Testing the textbook uncertainty estimate for a Coulomb potential with a 1/r³ core in three dimensions

(a) A particle in three dimensions has H = −∇² + V with V = 1/r³ − 36/r (ħ²/2m = 1). E₀ is its lowest energy. The kinetic energy here is at least (9/4)/⟨r²⟩. Let C be the minimum over s > 0 of F = 9/(4s²) + V(s). Prove or refute the claim E₀ ≥ C.
(b) As in (a), with V = 4/r³ − 36/r.

Bounds, including those on C, are rounded outwards (lower ones down, upper ones up). Gaps and percentages come from the rounded numbers as printed.

(a) The ground state has no node, so work among radial states. Here ∇²ψ = ψ″ + 2ψ′/r, with weight r².

Jensen's inequality would settle it if V were convex in r², but −36/r is concave in it. Here F = −36/s + 9/(4s²) + 1/s³, and
  s³(F + 184/3) = 184s³/3 − 36s² + 9s/4 + 1 = (s − 7/20)²(184s/3 + 2759/2580) + (5043/860)(s − 947/2460)² ≥ 0
while F(3/8) = −96 + 16 + 512/27 = −1648/27 < −61.03. So C is at most that, and at least −184/3 > −61.34.

For real W(r), integrating ‖ψ′ + Wψ‖² by parts gives H = A†A + U, with A = d/dr + W and U = V + div W − W², where div W = W′ + 2W/r (it is enough to treat ψ that vanish near r = 0). As A†A ≥ 0, E₀ ≥ inf U, and a number lies under U if the difference can be written with no negative term. With W = b + a/r, U = −b² + (−2ab + 2b − 36)/r + (a − a²)/r² + 1/r³, and inf U is largest near a = −2.00 and b = 7.50. For W = 15/2 − 2/r,
  div W = 15/r − 2/r² and W² = 225/4 − 30/r + 4/r²
  U = −225/4 + 9/r − 6/r² + 1/r³
  r³(U + 225/4) = 9r² − 6r + 1 = 9(r − 1/3)² ≥ 0
so E₀ ≥ −225/4 = −56.25. That exceeds C, so the claim is true here.

Upper bound. The mean energy of any trial state is at least E₀. Take ψ = φ = r³ e^(−28r/3), so that ψ′/φ = 3/r − 28/3. Averaging over the normalized φ², ⟨rⁿ⁺¹⟩/⟨rⁿ⟩ = 3(n + 9)/56, so ⟨1/r³⟩ = 1568/81, ⟨1/r²⟩ = 56/9 and ⟨1/r⟩ = 7/3. Then
  kinetic = ⟨784/9 − 56/r + 9/r²⟩ = 784/9 − 392/3 + 56 = 112/9
  potential = ⟨−36/r + 1/r³⟩ = −84 + 1568/81 = −5236/81
and E₀ ≤ 112/9 − 5236/81 = −4228/81 < −52.19.

So −56.25 ≤ E₀ ≤ −52.19, a gap of 13% of the zero-point energy (30.8). Numerically (uncertified) E₀ ≈ −52.339. On the same scale the lower bound misses it by 13%, and the upper by 0.48%. C ≈ −61.208 lies below the numerical E₀ by 29% of that scale.

(b) Jensen's inequality would settle it if V were convex in r², but −36/r is concave in it. Here F = −36/s + 9/(4s²) + 4/s³, and
  s³(F + 178/5) = 178s³/5 − 36s² + 9s/4 + 4 = (s − 5/8)²(178s/5 + 15/16) + (121/16)(s − 61/88)² ≥ 0
while F(2/3) = −54 + 81/16 + 27/2 = −567/16 < −35.43. So C is at most that, and at least −178/5 = −35.6.

With W = b + a/r, U = −b² + (−2ab + 2b − 36)/r + (a − a²)/r² + 4/r³, and inf U is largest near a = −3.08 and b = 5.62. For W = 11/2 − 3/r,
  div W = 11/r − 3/r² and W² = 121/4 − 33/r + 9/r²
  U = −121/4 + 8/r − 12/r² + 4/r³
  r³(U + 191/6) = 19r³/12 + 8r² − 12r + 4 = (r − 2/3)²(19r/12 + 287/72) + (49/8)(r − 38/63)² ≥ 0
so E₀ ≥ −191/6 > −31.84. That exceeds C, so the claim is true here.

Upper bound. Take ψ = φ = r⁴ e^(−13r/2), so that ψ′/φ = 4/r − 13/2. Averaging over the normalized φ², ⟨rⁿ⁺¹⟩/⟨rⁿ⟩ = (n + 11)/13, so ⟨1/r³⟩ = 2197/720, ⟨1/r²⟩ = 169/90 and ⟨1/r⟩ = 13/10. Then
  kinetic = ⟨169/4 − 52/r + 16/r²⟩ = 169/4 − 338/5 + 1352/45 = 169/36
  potential = ⟨−36/r + 4/r³⟩ = −234/5 + 2197/180 = −6227/180
and E₀ ≤ 169/36 − 6227/180 = −299/10 = −29.9.

So −31.84 ≤ E₀ ≤ −29.90, a gap of 17% of the zero-point energy (11.6). Numerically (uncertified) E₀ ≈ −29.937. On the same scale the lower bound misses it by 16%, and the upper by 0.32%. C ≈ −35.499 lies below the numerical E₀ by 48% of that scale.